Lattice gas on the breathing kagome lattice, with V₁, V₂, V₃ and W

The infinite breathing kagome lattice has sites (0,0), (2,0), (0,2), repeated with periods (5,0) and (0,5), with metric R² = x² + xy + y². Each site has an occupation n = 0 or 1, and H = Σ V nᵢnⱼ + Σ W nᵢnⱼnₖ, counting each pair once, with couplings labelled by symmetry class. W acts on every image of the equilateral triangle (0,0), (2,0), (0,2) (1/3 per site).

class | R² | example | pairs per site
1 | 4 | (0,0) to (2,0) | 1
2 | 9 | (−3,0) to (0,0) | 1
3 | 19 | (−3,0) to (0,2) | 2

Bound the least energy per site E₀ at each density θ from 0 to 1, for (V₁, V₂, V₃, W) = (3, 2, 1, −1), (6, 6, −1, −1), (12, −2, 1, 6) and (−10, 3, 1, 1).

With spatial averages θ = ⟨n⟩, P = ⟨nᵢnⱼ⟩ and T = ⟨nᵢnⱼnₖ⟩, the energy per site is E = V₁P₁ + V₂P₂ + 2V₃P₃ + (1/3)WT. An inequality that holds in every state of a small cluster can be averaged over all the cluster's symmetry images. That makes it a linear constraint on these moments in any configuration, periodic or not. Below, a, b, c, … are the values on a cluster's sites, in order, and brackets give the classes of their pairs. Coexisting domains of two structures attain the chord between their points (θ, E). Kanamori's method proves a chord to be E₀ by writing E minus the chord as a sum of nonnegative terms.

For (3, 2, 1, −1), E = 3P₁ + 2P₂ + 2P₃ − (1/3)T. A search of periodic cells suggests these structures, with moments (θ, P₁, P₂, P₃, T):
I: the empty lattice; (0, 0, 0, 0, 0); E = 0
II: particles only where y ≡ 2 mod 5 (3-site cell); (1/3, 0, 0, 0, 0); E = 0
III: vacancies only where x ≡ 2 mod 5 (3-site cell); (2/3, 1/3, 1/3, 1/3, 0); E = 7/3
IV: the full lattice; (1, 1, 1, 1, 1); E = 20/3

On the equilateral triangle a (0,0), b (2,0), c (0,2) [all pairs in class 1; abc in T], ⟨ab(1−c) + ac(1−b) + bc(1−a)⟩ = 3P₁ − 3T, so L₁ = P₁ − T ≥ 0.
Chord I–II is exact, as E = (1/3)L₁ + (8/3)P₁ + 2P₂ + 2P₃ ≥ 0.
On the equilateral triangle a (5,0), b (0,2), c (2,5) [all pairs in class 3], the integer N = a+b+c has ⟨N⟩ = 3θ and ⟨N²⟩ = 3θ + 6P₃, so (N−1)(N−2) ≥ 0 gives L₂ = 1 − 3θ + 3P₃ ≥ 0.
On (0,−3), (−3,0), (0,0) [all pairs in class 2], (a+b+c−1)(a+b+c−2) ≥ 0 gives L₃ = 1 − 3θ + 3P₂ ≥ 0.
On the sites of L₁, L₄ = ⟨(1−a)(1−b)(1−c)⟩ = 1 − 3θ + 3P₁ − T ≥ 0.
Chord II–III is exact, as E − (7θ − 7/3) = (2/3)L₂ + (2/3)L₃ + L₄ + (2/3)T ≥ 0.
On (−3,0), (0,2) [in class 3], L₅ = ⟨(1−a)(1−b)⟩ = 1 − 2θ + P₃ ≥ 0.
On (−3,0), (0,0) [in class 2], L₆ = ⟨(1−a)(1−b)⟩ = 1 − 2θ + P₂ ≥ 0.
On the sites of L₁, ⟨a(1−b)(1−c) + b(1−a)(1−c) + c(1−a)(1−b)⟩ = 3θ − 6P₁ + 3T, so L₇ = θ − 2P₁ + T ≥ 0.
Chord III–IV is exact, as E − (13θ − 19/3) = (7/3)L₄ + 2L₅ + 2L₆ + 2L₇ ≥ 0.

So at chemical potential μ the ground state has θ = 1/3 for 0 < μ < 7 and θ = 2/3 for 7 < μ < 13. A linear program at fixed θ also bounds E₀, starting from the range that the one-site moment leaves each term alone (Fréchet's inequalities). The table gives its bound at the θ of II and III as larger clusters are admitted, and the worst gap there, relative to the 62/81 by which II beats a random arrangement with the same θ, which has E = 62/81.

θ | 1/3 | 2/3 | gap
each term alone (Fréchet) | −1/9 | 19/9 | 29%
plus L on ≤ 3 sites | 0 | 7/3 | 0

For (6, 6, −1, −1), E = 6P₁ + 6P₂ − 2P₃ − (1/3)T. The candidates are:
I: θ = 0, E = 0
V: particles only where x − y ≡ 0, 7, 8 mod 15 (9-site cell); (1/3, 0, 0, 1/3, 0); E = −2/3
VI: vacancies only where x − y ≡ 0, 7, 8 mod 15 (9-site cell); (2/3, 1/3, 1/3, 2/3, 0); E = 8/3
IV: θ = 1, E = 29/3

On the sites of L₅, L₈ = ⟨b(1−a)⟩ = θ − P₃ ≥ 0.
Chord I–V is exact, as E + 2θ = (1/3)L₁ + 2L₈ + (17/3)P₁ + 6P₂ ≥ 0.
Chord V–VI is exact, as E − (10θ − 4) = 2L₃ + 2L₄ + 2L₈ + (5/3)T ≥ 0.
Chord VI–IV is exact, as E − (21θ − 34/3) = (16/3)L₄ + 6L₆ + 5L₇ + 2L₈ ≥ 0.
So θ = 1/3 for −2 < μ < 10 and θ = 2/3 for 10 < μ < 21.

For (12, −2, 1, 6), E = 12P₁ − 2P₂ + 2P₃ + 2T. The candidates are:
I: θ = 0, E = 0
VII: particles only where x − y ≡ 0 mod 3 (9-site cell); (1/3, 0, 1/3, 0, 0); E = −2/3
VIII: vacancies only where x − y ≡ 0 mod 3 (9-site cell); (2/3, 1/3, 2/3, 1/3, 0); E = 10/3
IV: θ = 1, E = 14

On the sites of L₆, L₉ = ⟨a(1−b)⟩ = θ − P₂ ≥ 0.
Chord I–VII is exact, as E + 2θ = 2L₉ + 12P₁ + 2P₃ + 2T ≥ 0.
Chord VII–VIII is exact, as E − (12θ − 14/3) = (2/3)L₂ + 4L₄ + 2L₉ + 6T ≥ 0.
Chord VIII–IV is exact, as E − (32θ − 18) = 16L₄ + 2L₅ + 18L₇ + 2L₉ ≥ 0.
So θ = 1/3 for −2 < μ < 12 and θ = 2/3 for 12 < μ < 32.

For (−10, 3, 1, 1), E = −10P₁ + 3P₂ + 2P₃ + (1/3)T. The candidates are:
I: θ = 0, E = 0
IX: particles only where x − y ≡ 0, 2, 13 mod 15 (9-site cell); (1/3, 1/3, 0, 0, 1/3); E = −29/9
X: vacancies only where x − y ≡ 0, 2, 13 mod 15 (9-site cell); (2/3, 2/3, 1/3, 1/3, 2/3); E = −43/9
IV: θ = 1, E = −14/3

Chord I–IX is exact, as E + (29/3)θ = (28/3)L₁ + (29/3)L₇ + 3P₂ + 2P₃ ≥ 0.
Chord IX–X is exact, as E − (−(14/3)θ − 5/3) = (28/3)L₁ + (2/3)L₂ + L₃ + (29/3)L₇ ≥ 0.
Chord X–IV is exact, as E − ((1/3)θ − 5) = (28/3)L₁ + 2L₅ + 3L₆ + (29/3)L₇ ≥ 0.
So θ = 1/3 for −29/3 < μ < −14/3 and θ = 2/3 for −14/3 < μ < 1/3. At θ = 1/3 the linear program's bound, with Fréchet's inequalities always kept, drops from −29/9 to −10/3 without L₇. No other single L matters there.

The searches whose results were kept took 0.05 s, with candidate clusters and inequalities already listed.